Can H₆⁵⁺ as a piece of the triangular lattice hold together at any size?

Nuclei 1–6, each of charge 1, are fixed in the xy plane at (0,1), (1,0), (3,0), (4,1), (6,1) and (7,0), with x in units of 0.5a and y in units of 0.5a√3. An electron in ℝ³, at distances r₁, …, r₆ from them, has H = −½Δ − 1/r₁ − … − 1/r₆ in atomic units. Does its ground energy E(a), plus the nuclear repulsion, ever fall below hydrogen's −0.5? If the charges are multiplied by t, below which t* does some size fall under the scaled atom's −0.5t²?

Bounds are rounded outwards (lower ones down, upper ones up), with coefficients of −1/a² rounded up and sizes after "up to" rounded down. The gap comes from the printed bounds.

The point group C₂h makes the sites within {1,6}, {2,5} and {3,4} equivalent. The repulsion is u/a with u = 5/1 + 4/1.73 + 2/2 + 1/2.65 + 2/3 + 1/3.61, which with exact distances is between 9.63 and 9.64. So H₆⁵⁺ can be bound only where B = a(−0.5 − E) exceeds u.

Large a. For any vector field F, ‖∇ψ + Fψ‖² ≥ 0 shows that E is above the least value of W = potential + ½div F − ½F². Take F radial, of size Z(1 − r²/(0.5a)²), within 0.5a of each nucleus Z, and zero elsewhere. There the other charges Z′, at distances xa, attract by at most Φ/a + Gr/a², with Φ = Σ Z′/x and G = Σ Z′/(x(x − 0.5)). So W ≥ −Z²/2 − Φ/a − Gr/a² + (Z²r²/2 − 2Zr)/(0.5a)². Minimizing over r leaves −Z²/2 − Φ/a − (2 + 0.25G/Z)²/(0.5a²). Outside, W is harmonic, and it jumps up on leaving a sphere, so it is no lower. With exact distances and Φ and G rounded up, E is above the least of these:
site 1: Φ = 1/1 + 1/1.73 + 1/2 + 1/3 + 1/3.61 ≈ 2.69 and G = 1/(1×0.5) + 1/(1.73×1.23) + 1/(2×1.5) + 1/(3×2.5) + 1/(3.61×3.11) ≈ 3.03, giving −0.5 − 2.69/a − 15.3/a²;
site 2: Φ = 2/1 + 1/1.73 + 1/2.65 + 1/3 ≈ 3.29 and G = 2/(1×0.5) + 1/(1.73×1.23) + 1/(2.65×2.15) + 1/(3×2.5) ≈ 4.78, giving −0.5 − 3.29/a − 20.5/a²;
site 3: Φ = 2/1 + 2/1.73 + 1/2 ≈ 3.66 and G = 2/(1×0.5) + 2/(1.73×1.23) + 1/(2×1.5) ≈ 5.28, giving −0.5 − 3.66/a − 22.1/a².

Small a. E rises with a (Lieb–Simon) from the united atom's −18, so B ≤ u up to a = 9.63/17.5 ≥ 0.55. Birman–Schwinger floors carry that on. They keep 3 shells of Sturmians a site, and overstate the attraction by giving all later shells the next one's strength, 1/4:
E(0.55) ≥ −6.28 covers a ≤ 9.63/5.78, so up to 1.6.
E(1.6) ≥ −3.23 covers a ≤ 9.63/2.73, so up to 3.5.
E(3.5) ≥ −2.55 covers a ≤ 9.63/2.05, so up to 4.6.
From 4.6 on, the large-a formula gives B ≤ 8.5 ≤ 9.63. So no size of this H₆⁵⁺ is bound. With 1 and 2 shells the steps only get to 1.6 and 3.1. It takes 3 steps with 3 shells (50 ms) and 3 steps with 4 shells (80 ms).

Charges times t, at size a/t, have t² times the energy and t³ times the repulsion, so t* = sup B/u. (Below it the cluster beats one atom and bare nuclei, though it may still break up in other ways.) The floors below use 12 shells, or where starred Neumann bracketing with a sphere around each nucleus. Between rows E rises, and a²E lies above its chord, being a minimum of functions linear in a. That gives a ceiling on B throughout the stretch from the row before. The last column, from Gaussians, is uncertified.
a | E ≥ | B ≤ | B ≤, throughout | B ≈
0.5 | −6.594 | 3.05 | 3.30 | 3.05
1 | −4.133 | 3.64 | 3.64 | 3.63
1.5 | −3.071 | 3.86 | 3.86 | 3.85
2 | −2.473 | 3.95 | 3.95 | 3.94
2.5 | −2.089 | 3.98 | 3.98 | 3.96
3 | −1.822 | 3.97 | 3.99 | 3.94
4 | −1.483 | 3.94 | 3.99 | 3.87
5 | −1.285 | 3.93 | 3.96 | 3.79
6 | −1.164 | 3.99 | 3.99 | 3.73
8 | −1.045 | 4.36 | 4.36 | 3.68
10 | −0.9968 | 4.97 | 4.97 | 3.66
12 | −0.9492* | 5.40 | 5.40 | 3.66
15 | −0.8413* | 5.12 | 5.40 | 3.66
Beyond 15, the large-a formula gives B ≤ 5.14. At a = 2.5 a Sturmian trial function has E ≤ −2.074, so B reaches 3.93. The ceiling 5.4 comes from 12 ≤ a ≤ 15, where B is really about 3.66, so most of the slack there is in the floors. So 3.93/9.64 ≤ t* ≤ 5.4/9.63, or t* is in [0.407, 0.561], a gap of 38% of the lower end.